Anticommutation bounds for the Kitaev model on a 16-site fragment of the honeycomb lattice

With Pauli matrices X, Y, Z on 16 sites, H is the sum of
−XᵢXⱼ on i–j = 3–4, 5–8, 7–12, 9–10, 13–14, 15–16
−YᵢYⱼ on i–j = 1–4, 2–5, 6–9, 7–8, 11–12, 13–16
−ZᵢZⱼ on i–j = 1–2, 4–7, 5–6, 8–13, 9–14, 12–15
Bound its lowest eigenvalue E₀.

Bounds are rounded outwards (lower ones down, upper ones up). Percentages come from the printed bounds.

The 18 terms alone give E₀ ≥ −18×1 = −18. If strings P anticommute in pairs, (Σ cP)² = Σ c². Split H into such groups, and add up their minima:
  −X₃X₄ − Y₁Y₄ − Z₄Z₇ ≥ −√3
  −X₅X₈ − Y₂Y₅ − Z₅Z₆ ≥ −√3
  −X₇X₁₂ − Y₁₁Y₁₂ − Z₁₂Z₁₅ ≥ −√3
  −X₉X₁₀ − Y₆Y₉ − Z₉Z₁₄ ≥ −√3
  −X₁₃X₁₄ − Y₁₃Y₁₆ − Z₈Z₁₃ ≥ −√3
  −X₁₅X₁₆ ≥ −1
  −Y₇Y₈ ≥ −1
  −Z₁Z₂ ≥ −1
So E₀ ≥ −5×√3 − 3×1 ≥ −11.661.

Halving some terms between two groups does better:
  −X₃X₄ − Y₁Y₄ − Z₄Z₇ ≥ −√3
  −0.5X₅X₈ − 0.5Y₂Y₅ − Z₅Z₆ ≥ −√1.5
  −0.5X₅X₈ − Y₇Y₈ − 0.5Z₈Z₁₃ ≥ −√1.5
  −X₇X₁₂ − Y₁₁Y₁₂ − Z₁₂Z₁₅ ≥ −√3
  −X₉X₁₀ − Y₆Y₉ − Z₉Z₁₄ ≥ −√3
  −X₁₃X₁₄ − 0.5Y₁₃Y₁₆ − 0.5Z₈Z₁₃ ≥ −√1.5
  −X₁₅X₁₆ − 0.5Y₁₃Y₁₆ ≥ −√1.25
  −0.5Y₂Y₅ − Z₁Z₂ ≥ −√1.25
So E₀ ≥ −3×√3 − 3×√1.5 − 2×√1.25 ≥ −11.107.

From above, take a stabilizer state with X₃X₄ = X₉X₁₀ = X₁₃X₁₄ = X₁₅X₁₆ = Y₇Y₈ = Y₁₁Y₁₂ = Z₁Z₂ = Z₅Z₆ = +1. The other 10 terms average 0, as each anticommutes with one of these (X₅X₈ with Y₇Y₈, X₇X₁₂ with Y₇Y₈, Y₁Y₄ with X₃X₄, Y₂Y₅ with Z₁Z₂, Y₆Y₉ with X₉X₁₀, Y₁₃Y₁₆ with X₁₃X₁₄, Z₄Z₇ with X₃X₄, Z₈Z₁₃ with X₁₃X₁₄, …). So E₀ ≤ −8×1 = −8.

A Lanczos vector on 65,536 states certifies E₀ ≤ −10.46567. Relative to that upper bound, the groups are 6.1% off and the stabilizer state 24%. A moment bound minimizes ⟨H⟩ requiring only ⟨O†O⟩ ≥ 0, for O in the span of 1 and:
  the 48 single Paulis (18 moments after symmetry): no gain over −18
  the 18 terms, knowing only which anticommute (Lovász): E₀ ≥ −11.002, 5.1% off
  the terms, with their true products (144 moments): E₀ ≥ −11.002, 5.1% off
  + all strings on a site or bond (182 moments, 0.1 s): E₀ ≥ −11.002, 5.1% off
  + products of touching terms (419 moments, 0.2 s): E₀ ≥ −10.490, 0.23% off
  + products of any two terms (2040 moments, 5 s): E₀ ≥ −10.46569, <0.001% off

Uncertified means of each type of term:
term | Lovász | last relaxation | a ground state
XX | 0.639 | 0.639 | 0.639
YY | 0.591 | 0.549 | 0.549
ZZ | 0.604 | 0.556 | 0.556